Lehmann's bounds on two ¹Σg⁺ levels of two electrons on two charges 3/2 at R = 1.5 bohr

Two electrons move in the continuum around fixed point charges: X(1) and X(2) are a distance R apart, where R = 1.5. In atomic units Ĥ = h₁ + h₂ + 1/r₁₂, with h = −∇²/2 − (3/2)/r_X(1) − (3/2)/r_X(2). Energies omit the Coulomb energy among the centres, (9/4)/1.5 = 1.5. The point group is D∞h, of whose rotations about the z axis only multiples of 45° are used to sort the states. In the sector ¹Σg⁺ (totally symmetric), the levels are E₀ ≤ E₁ ≤ …, with each multiplet counted once. Enclose the lowest few together.

Energy bounds are rounded outwards (lower ones and ρ down, upper ones up), and certified gaps are rounded up. The height above E₀ and its percentage come from the printed bounds.

The states of h below −0.219 are counted by the eigenvalues above 1 of its Birman–Schwinger kernel. Expanding that in 1300 Sturmians, with a bound on the rest, shows that eigenvalue number 31 is at most 0.943, so there are only 30: 6×σg + 4×σu + 4×πu + 2×πg + 2×δg + δu + φu. Gaussian orbitals |i⟩ approximate those, and 2×σg + πg + σu + πu more allow for correlation. Bounds on their residuals prove h ≥ Σ eᵢ|i⟩⟨i| − 0.219(1 − P), where P projects on all 37. These are the main ones used below, with their radius about the centre of charge and their e:

orbital | √⟨r²⟩ | e
1σg | 1.10 | −2.3500
1σu | 1.47 | −1.5348
2σg | 3.08 | −0.7851
3σg | 3.4 | −0.5403
4σg | 6.1 | −0.3904
5σg | 7.0 | −0.2984
6σg | 10 | −0.2330

Without repulsion a configuration has its bare energy, the sum of its e. A state with an electron outside P is only known to lie above −2.3500 − 0.219 = −2.5690, a ceiling on every bound from these orbitals. Bazley's projection restores part of the repulsion: by Cauchy–Schwarz, 1/r₁₂ is at least the operator that is (Q r₁₂ Q)⁻¹ on a set Q of configurations and 0 elsewhere, so that replacement lowers every level.

Alone in Q, a configuration is lifted by 1/⟨r₁₂⟩, which is less than its true ⟨1/r₁₂⟩, while the others stay at their bare energies. The lowest few are:

sector | configuration | bare | ⟨r₁₂⟩ | bare + 1/⟨r₁₂⟩ | ⟨1/r₁₂⟩
¹Σg⁺ | (1σg)² | −2.3500 − 2.3500 = −4.7000 | 1.409 | −3.99 | 0.934
¹Σg⁺ | 1σg 2σg | −2.3500 − 0.7851 = −3.1351 | 3.018 | −2.80 | 0.453
¹Σg⁺ | (1σu)² | −1.5348 − 1.5348 = −3.0696 | 1.863 | −2.53 | 0.768
¹Σg⁺ | 1σg 3σg | −2.3500 − 0.5403 = −2.8903 | 3.285 | −2.59 | 0.389
¹Σg⁺ | 1σg 4σg | −2.3500 − 0.3904 = −2.7404 | 5.852 | −2.57 | 0.234
¹Σg⁺ | 1σg 5σg | −2.3500 − 0.2984 = −2.6484 | 6.605 | −2.50 | 0.211
¹Σg⁺ | 1σg 6σg | −2.3500 − 0.2330 = −2.5830 | 9.716 | −2.48 | 0.143

That projection supplies a ρ ≤ Eₙ. Take the lowest n Ritz functions ψ of K correlated Gaussians, with upper bounds λ and residuals r = (Ĥ − λ)ψ. If their matrix of (Ĥ − x)(Ĥ − ρ) has k negative eigenvalues, then at least k levels lie between x and ρ, so Eₙ₋ₖ > x. That is Lehmann's bound. Even with half its kinetic energy, h is certified to stay above −3.5. So with T the electrons' kinetic energy and any s > 0, Ĥ + c ≥ (T + s)/2 for c = 7 + s/2. Dividing the product by Ĥ + c gives a weighted bound, in which (ρ + c)μ takes the place of ‖r‖² when x is near λ, for a certified μ ≥ 2⟨r|(T + s)⁻¹|r⟩. For comparison, "one by one" estimates the gap from applying that to single functions from the top down, each taking as its ρ the better of the result for the level above and Bazley's bound on it.

¹Σg⁺ has 8·9/2 (σg⊗σg) + 5·6/2 (σu⊗σu) + 5·6/2 (πu⊗πu) + 3·4/2 (πg⊗πg) + 2·3/2 (δg⊗δg) + 1·2/2 (δu⊗δu) + 1·2/2 (φu⊗φu) = 77 configurations. With Q made from the lowest orbitals:

orbitals | size of Q | E₀ ≥ | E₁ ≥ | E₂ ≥
1 | 1 | −3.9905 | −3.1351 | −3.0696
2 | 2 | −3.9701 | −3.1351 | −2.8903
4 | 3 | −3.9651 | −3.1351 | −2.8903
5 | 5 | −3.9516 | −2.8903 | −2.7843
7 | 10 | −3.9491 | −2.7804 | −2.7404
13 | 14 | −3.9471 | −2.7800 | −2.7404
17 | 30 | −3.9430 | −2.7764 | −2.5983
30 | 49 | −3.9409 | −2.7748 | −2.5978
33 | 59 | −3.9350 | −2.7735 | −2.5958
37 | 77 | −3.8990 | −2.7597 | −2.5943

Take n = 2, ρ = −2.595, s = 2 and c = 8. In brackets is each Ritz value's gap to its weighted lower bound, with both rounded outwards:

K | λ₀ | λ₁ | seconds
8 | −3.850 (0.149) | −2.739 (0.757) | 0.5
16 | −3.863 (0.021) | −2.748 (0.187) | 1
32 | −3.8651 (0.0031) | −2.7507 (0.0236) | 2.1
64 | −3.86536 (0.00036) | −2.7510 (0.0025) | 6.2
128 | −3.865393 (0.000023) | −2.75111 (0.00021) | 17
256 | −3.8653952 (0.0000024) | −2.751119 (0.000024) | 64

At K = 256, the certified gaps compare with the estimates from the matrix's diagonal alone:

level | ‖r‖²/(ρ − λ) | unweighted gap | μ(ρ + c)/(ρ − λ) | weighted gap | one by one
E₀ | 0.0296/1.2703952 ≈ 0.023 | 0.024 | 5.25×10⁻⁷·5.405/1.2703952 ≈ 2.2×10⁻⁶ | 0.0000024 | 2.5×10⁻⁶
E₁ | 0.0274/0.156119 ≈ 0.18 | 0.18 | 6.49×10⁻⁷·5.405/0.156119 ≈ 2.2×10⁻⁵ | 0.000024 | 2.2×10⁻⁵

level | leading configurations (uncertified) | best enclosure | height above E₀
E₀ | (1σg)² 95% | [−3.8653976, −3.8653952] | —
E₁ | 1σg 2σg 82%, 1σg 4σg 14% | [−2.751143, −2.751119] | [1.1142522, 1.1142786] (±0.0012%)